Classical Heisenberg spins on the 1/5-depleted square lattice, with J₁, J₁′, J₂, J₃ and J₃′

The infinite 1/5-depleted square lattice consists of the integer points (x, y) with x + 2y not divisible by 5, with metric R² = x² + y². Each site has a classical unit vector S in three dimensions, and H = Σ J Sᵢ·Sⱼ, counting each pair once, with couplings labelled by symmetry class.

class | R² | example | pairs per site
1 | 1 | (1,0) to (2,0) | 1
1′ | 1 | (0,1) to (1,1) | 1/2
2 | 2 | (1,0) to (0,1), ends share no class-1 neighbours | 1
3 | 4 | (1,0) to (3,0), a site at its midpoint | 1
3′ | 4 | (−1,0) to (1,0), no site at its midpoint | 1/2

Bound the ground-state energy per site, E₀, for (J₁, J₁′, J₂, J₃, J₃′) = (3, −2, 1, −1, 1), (−3, 1, −1, 1, −1), (−4, −4, −1, −1, 1) and (3, −1, 2, 1, 1).

Decimal bounds are rounded outwards (lower ones down, upper ones up). The field that saturates the spins is rounded up, and gaps come from the printed bounds.

The Luttinger–Tisza method relaxes |S| = 1 on every site to ⟨|S|²⟩ = 1 on average. The energy is then a quadratic form in Fourier modes, so E₀ ≥ min λ(k), where λ is the lowest eigenvalue of Λ = ½ Σ J e^(ik·r), summed over the separations r from one sublattice to another. Here k·r = ux + vy, and the sublattices are those of (0,1), (0,2), (1,0) and (1,1). The nonzero upper entries are
Λ₁₂ = Λ₃₄ = (1/2)J₁ e^(iv) + (1/2)J₂ e^(i(−u−v)) + (1/2)J₃ e^(2iu)
Λ₁₃ = Λ₂₄ = (1/2)J₁ e^(−iu) + (1/2)J₂ e^(i(u−v)) + (1/2)J₃ e^(2iv)
Λ₁₄ = (1/2)J₁′ e^(iu) + (1/2)J₃′ e^(−2iv)
Λ₂₃ = (1/2)J₁′ e^(iv) + (1/2)J₃′ e^(2iu)

Symmetric points of the zone, with some exact eigenvalues, are:
k₁ = (0°, 0°): (J₁′ + J₃′ − 2J₁ − 2J₂ − 2J₃)/2, (−J₁′ − J₃′)/2 (×2), (2J₁ + J₁′ + 2J₂ + 2J₃ + J₃′)/2
k₂ = (36°, 72°)
k₃ = (108°, 36°): (2J₁ − J₁′ − 2J₂ − 2J₃ + J₃′)/2, (J₁′ − J₃′)/2 (×2), (2J₂ + 2J₃ + J₃′ − 2J₁ − J₁′)/2

For (3, −2, 1, −1, 1), in terms of each class's mean C = ⟨Sᵢ·Sⱼ⟩, the energy per site is E = 3C₁ − C₁′ + C₂ − C₃ + (1/2)C₃′ ≥ −13/2. A squared sum of the spins a, b, c, … of a cluster is never negative, and averaging it over the cluster's symmetry images constrains these means. Brackets give the classes of its pairs. Elaborate squares can do better than simple ones, but are listed only where they match the best bound from λ.
On the straight row a (1,0), b (2,0), c (3,0) [ab in class 1; bc in 1′; ac in 3], L₁ = ⟨|a + b − c|²⟩ = 3 + 2C₁ − 2C₁′ − 2C₃ ≥ 0.
On the square a (0,−1), b (−1,0), c (1,0), d (0,1) [ab, ac, bd, cd in 2; ad, bc in 3′], ⟨|a + b + c + d|²⟩ = 4 + 8C₂ + 4C₃′, so L₂ = 1 + 2C₂ + C₃′ ≥ 0. So E + 4 = (1/2)L₁ + (1/2)L₂ + 2(1 + C₁) ≥ 0.
In floating point, λ = −7/2, −3.6623, −3/2 at the symmetric points. The least found is −3.6623, at k₂. A grid of N steps along each reciprocal period misses at most B(2π/N)²/8, where B sums bounds on Λ's second derivatives in those phases. With B = 63/25, the grids N = 8, 64, 8192 (refined only where needed, in interval arithmetic) each have the least λ = −3.66228, and so prove E₀ ≥ −3.86, −3.6654, −3.6623, in 0.3 s.
Coplanar spins at azimuth k·r + φ on the site at r (one φ for each sublattice), with k = (39.6°, 103.7°), φ = (0°, 53.3°, −126.5°, −73.2°), all at polar angle 90° (as whenever none is given), have C = (−0.94561, 0.53657, −0.49147, −0.25872, 0) and E ≤ −3.6061. Coplanar spins, optimized in the 16-site cell with periods (4,−2), (2,4) (directions not listed), have C = (−0.94868, 0.31623, 0, 0, −1) and E ≤ −3.6622. So −3.6623 ≤ E₀ ≤ −3.6622. Relative to the size of the upper bound, the gaps were 77% (bonds), 9.2% (squares) and 0.0027% (Luttinger–Tisza, all from the grid and rounding). The lower bound used only ⟨|S|²⟩ = 1, so it holds for every mode. The uniform mode has eigenvalue 5/2, so at magnetization M, E ≥ −3.6623 + 6.1623M², and a field h ≥ 12.33, which adds −hM, saturates the spins.

For (−3, 1, −1, 1, −1), E = −3C₁ + (1/2)C₁′ − C₂ + C₃ − (1/2)C₃′ ≥ −6.
On a (1,−1), b (1,0), c (2,0), d (0,1) [bc in 1; ab in 1′; ac, bd in 2; ad in a further class 4, with R² = 5; cd in a further class 4″, with R² = 5], ⟨|a + 3b − 3c − d|²⟩ = 20 − 18C₁ + 6C₁′ − 12C₂ − 2C₄ + 6C₄″, so 10 − 9C₁ + 3C₁′ − 6C₂ − C₄ + 3C₄″ ≥ 0. On a (1,−1), b (1,0), c (3,0), d (1,1) [bd in 1; ab in 1′; ad, bc in 3; ac in 4; cd in 4″], ⟨|a − 3b − c + 3d|²⟩ = 20 − 18C₁ − 6C₁′ + 12C₃ − 2C₄ − 6C₄″, so 10 − 9C₁ − 3C₁′ + 6C₃ − C₄ − 3C₄″ ≥ 0. On a (0,−1), b (−1,0), c (1,0), d (−1,1), e (0,1), f (1,1) [cf, de in 1; bd, ef in 1′; ab, ac, be, ce in 2; df in 3; ae, bc in 3′; ad, bf in 4; af, cd in a further class 4′, with R² = 5], ⟨|a + b − 2c + d − e + 2f|²⟩ = 12 − 10C₁ − 2C₁′ + 4C₃ − 6C₃′ + 6C₄, so 6 − 5C₁ − C₁′ + 2C₃ − 3C₃′ + 3C₄ ≥ 0. Adding these three with weights 3, 3 and 2 cancels C₄ and C₄″ and leaves 72 − 64C₁ − 2C₁′ − 18C₂ + 22C₃ − 6C₃′ ≥ 0, or L₃ = 36 − 32C₁ − C₁′ − 9C₂ + 11C₃ − 3C₃′ ≥ 0.
On the square a (1,0), b (2,0), c (1,1), d (2,1) [ab, ac, bd, cd in 1; ad, bc in a further class 2′, with R² = 2], ⟨|a − b − c + d|²⟩ = 4 − 8C₁ + 4C₂′, so 1 − 2C₁ + C₂′ ≥ 0. On a (1,0), b (2,0), c (0,1), d (1,1), e (2,2) [ab, ad in 1; cd in 1′; ac, de in 2; bd in 2′; be in 3; ce in 4; ae, bc in 4″], ⟨|2c + 2d − a − b − 2e|²⟩ = 14 − 2C₁ + 8C₁′ − 12C₂ + 4C₃ − 4C₂′ − 8C₄, so 7 − C₁ + 4C₁′ − 6C₂ + 2C₃ − 2C₂′ − 4C₄ ≥ 0. On a (0,−1), b (−1,0), c (1,0), d (−1,1), e (0,1), f (1,1) [cf, de in 1; bd, ef in 1′; ab, ac, be, ce in 2; df in 3; ae, bc in 3′; ad, bf in 4; af, cd in 4′], ⟨|a + b − c + d − e + f|²⟩ = 6 − 4C₁ + 2C₃ − 4C₃′ + 4C₄, so 3 − 2C₁ + C₃ − 2C₃′ + 2C₄ ≥ 0. Adding these three with weights 2, 1 and 2 cancels C₂′ and C₄ and leaves L₄ = 15 − 9C₁ + 4C₁′ − 6C₂ + 4C₃ − 4C₃′ ≥ 0. So E + 4 = (1/18)L₃ + (1/12)L₄ + (17/36)(1 − C₁) + (2/9)(1 + C₁′) + (1/18)(1 + C₃) ≥ 0.
Here λ = −3, −2.5616, −4 at the symmetric points. The least found is −4, at k₃.
Collinear spins with k = (108°, 36°), φ = (0°, −36°, 108°, 72°) have C = (1, −1, −1, −1, 1) and E = −4. So E₀ = −4. The gaps were 50% (bonds) and 0 (squares).

For (−4, −4, −1, −1, 1), E = −4C₁ − 2C₁′ − C₂ − C₃ + (1/2)C₃′ ≥ −17/2.
On (−1,0), (1,0), (0,1) [ac, bc in 2; ab in 3′], ⟨|a + b − 2c|²⟩ = 6 − 8C₂ + 2C₃′, so L₅ = 3 − 4C₂ + C₃′ ≥ 0.
On (1,0), (0,1), (1,1) [ac in 1; bc in 1′; ab in 2], ⟨|2c − a − b|²⟩ = 6 − 4C₁ − 4C₁′ + 2C₂, so L₆ = 3 − 2C₁ − 2C₁′ + C₂ ≥ 0. So E + 15/2 = (1/2)L₅ + L₆ + 2(1 − C₁) + (1 − C₃) ≥ 0.
Here λ = −15/2, −4.9721, −5/2 at the symmetric points. The least found is −15/2, at k₁.
Collinear spins with k = (0°, 0°), φ = (0°, 0°, 0°, 0°) have C = (1, 1, 1, 1, 1) and E = −15/2. So E₀ = −15/2. The gaps were 13% (bonds) and 0 (squares).

For (3, −1, 2, 1, 1), E = 3C₁ − (1/2)C₁′ + 2C₂ + C₃ + (1/2)C₃′ ≥ −7. Better, E + 6 = (1/2)L₂ + 3(1 + C₁) + (1/2)(1 − C₁′) + (1 + C₂) + (1 + C₃) ≥ 0.
Here λ = −6, −3.5414, −1 at the symmetric points. The least found is −6, at k₁.
Collinear spins with k = (0°, 0°), φ = (0°, 180°, 180°, 0°) have C = (−1, 1, −1, −1, 1) and E = −6. So E₀ = −6. The gaps were 17% (bonds) and 0 (squares).